The lowest energy per electron in the attractive Hubbard model on a two-dimensional net with four-rings, 12-rings and six sites per cell

Spin-½ electrons move on an infinite two-dimensional lattice with sites A, B, C, D, E and F in each cell. Each cell's bonds, with the far end's cell offset in brackets, are of three types:
  α: A–B, A–B(1,0)
  β: B–E, A–F(0,1)
  γ: C–E, C–F, D–E, D–F
Coordination numbers are 3 for A, B, E and F, and 2 for C and D.

  H = −Σ_bonds t T_ij + Σ_sites U d_i,

with T_ij = Σ_σ (c†_iσ c_jσ + h.c.), n_i = n_i↑ + n_i↓ and d_i = n_i↑ n_i↓. Here t = 1 and U = −6. What is the least x = x_c for which H + xN ≥ 0 at every electron number N? Then −x_c is the infimum of the energy per electron.

Bounds are rounded outwards (lower ones down, upper ones up), and Lanczos's values of Δ up; a tiny safety margin can shift even round values. Percentages come from the printed bounds.

A lower bound on x_c. A pair of energy Δ shows that x_c ≥ −Δ/2. At wave vector k the one-electron levels solve ε⁶ − (8 + 2 cos k₁)ε⁴ + (13 + 8 cos k₁)ε² + (4 cos k₂ + 4 cos(k₁ − k₂))ε = 0. Apply 3 c†_A↑ c†_A↓ + 3 c†_B↑ c†_B↓ + c†_C↑ c†_C↓ + c†_D↑ c†_D↓ + 2 c†_E↑ c†_E↓ + 2 c†_F↑ c†_F↓, summed over the cells R with phase exp(ik·R) at k = (0, 0), to the empty lattice. Lanczos's recursion from this state has the diagonal elements −6, 0, −18/4609, ≈−0.020089, ≈−0.18210 and squared couplings 79/7, 4609/553, ≈6.8254, ≈8.0500. Numbers marked ≈ are rounded from exact fractions, which the later steps use. Two vectors give Δ = −3 − √(9 + 79/7) ≤ −7.5039, and further ones −7.7042, −7.7323 and −7.7375.
A larger basis has every configuration, up to translation, that H reaches in a few steps from a pair within one site. With 140 of them, the lowest Δ is about −7.739 at k = (0, 0), −7.708 at (0, π/2), −7.655 at (0, π), −7.651 at (π/2, 0), −7.537 at (2π/3, −2π/3), −7.606 at (2π/3, 2π/3) and −7.564 at (π, 0). At k = (0, 0) the proved bounds are:
steps | configurations | x_c is at least
1 | 22 | 3.7523
2 | 46 | 3.8536
3 | 82 | 3.8670
4 | 140 | 3.8693
6 | 330 | 3.8698
Going on to 744 configurations adds nothing at this precision.
One electron at k = (0, 0) has energy at most −2.7615, so x_c ≥ 2.7615, which is no better.

An upper bound. Spread the terms of one cell of H + xN over equivalent places in a cluster operator h, or in several (I, II, …). The whole is then a positive sum of symmetric copies of these, so if the empty state is lowest in each, it is an exact ground state. The table has the least x for which this was proved, with each type of term's total shared equally and with the shares optimized. In equal sharing, each of several clusters counts once for every symmetric copy that it has per cell. The equivalent sites are A ~ B, C ~ D and E ~ F. Sites are named by position, so B10 is site B of cell (1,0).
row | sites | bonds | equal weights | optimized | excess over 3.8698 | seconds
(a) | C00 E00; A00 F01; A00 B00 | 1γ; 1β; 1α | 4.855 | 4.596 | 19% | 0.1
(b) | A00 C01 F01; A00 B00 E00 | 1β 1γ; 1α 1β | 4.983 | 4.322 | 12% | 0.2
(c) | A00 B00 C00 E00 | 1α 1β 1γ | 4.355 | 4.270 | 10% | <0.1
(d) | A00 B00 C00 D00 E00 | 1α 1β 2γ | 4.311 | 4.240 | 9.6% | 0.1
(e) | A00 B00 C00 D00 E00 F00 | 1α 1β 4γ | 4.568 | 4.221 | 9.1% | 0.3
(f) | A00 B00 C01 D01 E01 F01 B10 | 2α 1β 4γ | 4.918 | 4.005 | 3.5% | 0.7
(g) | A00 B00 B01 C01 D01 E01 F01 B10 | 2α 2β 4γ | 4.744 | 4.001 | 3.4% | 4

Row (a), with sites numbered from 1 as listed, has bonds γ 12 in I, β 12 in II and α 12 in III. At x = 4.6, take
  h on I = −4 T_12 − 12 d_1 − 2.429 d_2 + 9.2 n_1 + 3.348 n_2.
  h on II = −2 T_12 − 1.215 d_1 − 9.571 d_2 + 1.674 n_1 + 5.852 n_2.
  h on III = −2 T_12 − 10.785(d_1 + d_2)/2 + 7.526(n_1 + n_2)/2.
With 1, 2, … electrons the lowest levels are all positive: about 1.32, 0.01, 7.20, 10.67 on I; 0.87, 0.005, 3.00, 4.27 on II; 1.76, 0.006, 3.90, 4.27 on III. So x_c ≤ 4.6. The table's 4.596 has a separate certificate, not shown, with less rounded coefficients.

Row (b) has bonds β 13, γ 23 in I and α 12, β 23 in II. At x = 4.33, take
  h on I = −1.365 T_13 − 4 T_23 + 0.353 d_1 − 12 d_2 − 12.414 d_3 + 0.284 n_1 + 8.66 n_2 + 8.552 n_3.
  h on II = −2 T_12 − 0.635 T_23 − 3.964 d_1 − 8.389 d_2 + 0.414 d_3 + 2.988 n_1 + 5.388 n_2 + 0.108 n_3.
The levels are all positive: about 0.006, 0.02, 1.00, 1.74, 9.41, 10.93 on I; 0.008, 0.01, 0.21, 0.74, 4.24, 5.03 on II. So x_c ≤ 4.33. The table's 4.322 has a separate certificate.

Row (c) has bonds α 12, β 24, γ 34. At x = 4.27, take
  h = −2 T_12 − 2 T_24 − 4 T_34 + 0.995 d_1 − 12.995 d_2 − 12 d_3 − 12 d_4 + 0.541 n_1 + 7.999 n_2 + 8.54 n_3 + 8.54 n_4.
The levels are all positive: about 0.0004, 0.001, 0.63, 1.11, 3.71, 5.83, 13.02, 15.24. So x_c ≤ 4.27.

Row (d) has bonds α 12, β 25, γ 35 45. At x = 4.24, take
  h = −2 T_12 − 2 T_25 − 4(T_35 + T_45)/2 − 0.418 d_1 − 11.582 d_2 − 12(d_3 + d_4)/2 − 12 d_5 + 1.241 n_1 + 7.239 n_2 + 8.48(n_3 + n_4)/2 + 8.48 n_5.
The levels are all positive: about 0.57, 0.0008, 1.39, 1.19, 3.58, 3.29, 6.00, 7.52, 13.20, 14.88. So x_c ≤ 4.24.

Row (g) is best, and equal weights reach only 4.311. Result: 3.8698 ≤ x_c ≤ 4.001. So no larger complex can lie more than 0.1312 per electron below the best of the trial states. The upper bound comes from row (g), by a separate certificate that is not shown.